The spinless Salpeter equation for two quarks of mass 1.6 GeV in the smeared Cornell potential

In the continuum in three dimensions (ħ = c = 1, r in GeV⁻¹), H = 2√(p² + 2.56) + V(r), with V = −0.6 erf(2r)/r + 0.18r. Bound the lowest level E for ℓ = 0, 1 and 3. Gaps are relative to the kinetic energy, without the rest mass.

Bounds are rounded outwards (lower ones down, upper ones up). Gaps and other percentages come from the printed numbers.

Two local substitutes for the root give lower bounds. One is Herbst's inequality, which in the sector ℓ is |p| ≥ C/r with C = 2Γ(ℓ/2 + 1)²/Γ(ℓ/2 + ½)². It's applied after √(p² + 2.56) ≥ s|p| + 1.6√(1 − s²) for any s in [0, 1]. The other uses that the square root is operator monotone: for any φ(r), 2.56 + p² ≥ M = 2.56 + φ′ + (2ℓ + 2)φ/r − φ², so H ≥ V + 2√M if M ≥ 0. From above, the root lies below each tangent (2.56 + p² + μ²)/(2μ), which gives a Schrödinger operator, and Ritz's method can take it exactly in momentum space. All bounds are proved in interval arithmetic. Brackets show the gap to the best bound on the other side.

For ℓ = 0, where the kinetic energy is about 0.381 (uncertified):
- With C = 2/π and s = 0.47, V + 0.94C/r ≥ 0.1594, with its minimum at r ≈ 0.78, and the mass adds about 2.8245, so E ≥ 2.983 (119%).
- φ = r/(0.5 + r) gives M = 2.56 + 3/(0.5 + r) − r/(0.5 + r)² − r²/(0.5 + r)² and E ≥ 3.402 (8.8%), tightest at r ≈ 1.7.
- φ = 0.88r/(0.5 + r) + 0.35r/√(25 + r²) gives M = 2.56 + 2.64/(0.5 + r) + 1.05/√(25 + r²) − 0.88r/(0.5 + r)² − 0.7744r²/(0.5 + r)² − 0.616r²/((0.5 + r)√(25 + r²)) − 0.1225r²/(25 + r²) − 0.35r²/(25 + r²)^(3/2) and E ≥ 3.419 (4.4%), tightest at r ≈ 0.66 and 2.2.
- The best φ solves a Klein–Gordon problem: a validated node count shows 2.56 + p² ≥ max(3.4334 − V, 0)²/4, so E ≥ 3.4334 (0.61%).
- The nonrelativistic tangent μ = 1.6 adds 3.2 to the level of p²/1.6 + V, at most 0.27224, so E ≤ 3.4723 (10%).
- The tangent μ = 1.78 adds about 3.21820 to the level of p²/1.78 + V, at most 0.23501, so E ≤ 3.4533 (5.2%).
- The radial function e^(−0.85r) has ⟨V⟩ ≈ −0.14071 and ⟨p²⟩ = 0.7225, so Jensen's inequality would put its kinetic term below 3.62354. Its momentum density, ∝ p²/(p² + 0.7225)⁴, gives about 3.58787, so E ≤ 3.4472 (3.6%).
- Polynomials of 4, 6 and 8 terms times e^(−1.5r) give E ≤ 3.435840, 3.435715 and 3.435715 (1.9 s).
So 3.4334 ≤ E ≤ 3.435715, a gap of 0.61%. The last Ritz step gained under 0.1% of that.

For ℓ = 1, where the kinetic energy is about 0.409 (uncertified):
- With C = π/2 and s = 0.44, V + 0.88C/r ≥ 0.7505, with its minimum at r ≈ 2.1, and the mass adds about 2.8736, so E ≥ 3.624 (59%).
- φ = 1.1r/(1 + r) gives M = 2.56 + 5.5/(1 + r) − 1.1r/(1 + r)² − 1.21r²/(1 + r)² and E ≥ 3.831 (8.6%), tightest at r ≈ 2.9.
- φ = 1.4r/(1 + r) − 0.92r/(4 + r²) gives M = 2.56 + 7/(1 + r) − 4.6/(4 + r²) − 1.4r/(1 + r)² − 1.96r²/(1 + r)² + 2.576r²/((1 + r)(4 + r²)) + 0.9936r²/(4 + r²)² and E ≥ 3.853 (3.2%), tightest at r ≈ 3.4.
- The best φ gives E ≥ 3.86524 (0.20%).
- The nonrelativistic tangent μ = 1.6 adds 3.2 to the level of p²/1.6 + V, at most 0.699924, so E ≤ 3.89993 (8.5%).
- The tangent μ = 1.8 adds about 3.222222 to the level of p²/1.8 + V, at most 0.654843, so E ≤ 3.87707 (2.9%).
- The radial function r e^(−0.87r) has ⟨V⟩ ≈ 0.258013 and ⟨p²⟩ = 0.7569, so Jensen's inequality would put its kinetic term below 3.642472. Its momentum density, ∝ p⁴/(p² + 0.7569)⁶, gives about 3.620785, so E ≤ 3.87880 (3.3%).
- Polynomials of 4, 6 and 8 terms times r e^(−2r) give E ≤ 3.8721840, 3.8660853 and 3.8660757 (2.3 s).
So 3.86524 ≤ E ≤ 3.8660757, a gap of 0.20%. The last Ritz step gained 1.1% of that.

For ℓ = 3, where the kinetic energy is about 0.524 (uncertified):
- With C = 9π/8 and s = 0.49, V + 0.98C/r ≥ 1.4358, with its minimum at r ≈ 4.0, and the mass adds about 2.7895, so E ≥ 4.225 (33%).
- φ = 1.33r/(2 + r) gives M = 2.56 + 11.97/(2 + r) − 1.33r/(2 + r)² − 1.7689r²/(2 + r)² and E ≥ 4.371 (5.6%), tightest at r ≈ 4.5.
- φ = 2.49455r/(2 + r) − 0.9r/√(4 + r²) gives M = 2.56 − 8.1/√(4 + r²) + 22.45095/(2 + r) − 0.81r²/(4 + r²) + 4.49019r²/((2 + r)√(4 + r²)) − 2.49455r/(2 + r)² − 6.2227797025r²/(2 + r)² + 0.9r²/(4 + r²)^(3/2) and E ≥ 4.384 (3.2%), tightest at r ≈ 4.2.
- The best φ gives E ≥ 4.40011 (0.080%).
- The nonrelativistic tangent μ = 1.6 adds 3.2 to the level of p²/1.6 + V, at most 1.247254, so E ≤ 4.44726 (9.0%).
- The tangent μ = 1.86 adds about 3.236344 to the level of p²/1.86 + V, at most 1.172829, so E ≤ 4.40918 (1.7%).
- The radial function r³ e^(−0.98r) has ⟨V⟩ ≈ 0.679534 and ⟨p²⟩ = 0.9604, so Jensen's inequality would put its kinetic term below 3.752546. Its momentum density, ∝ p⁸/(p² + 0.9604)¹⁰, gives about 3.736035, so E ≤ 4.41557 (3.0%).
- Polynomials of 4, 6 and 8 terms times r³ e^(−1.5r) give E ≤ 4.4008901, 4.4005343 and 4.4005285 (2.2 s).
So 4.40011 ≤ E ≤ 4.4005285, a gap of 0.080%. The last Ritz step gained 1.4% of that.

The step from ℓ = 0 to ℓ = 1 is therefore between 0.4295 and 0.4327 GeV.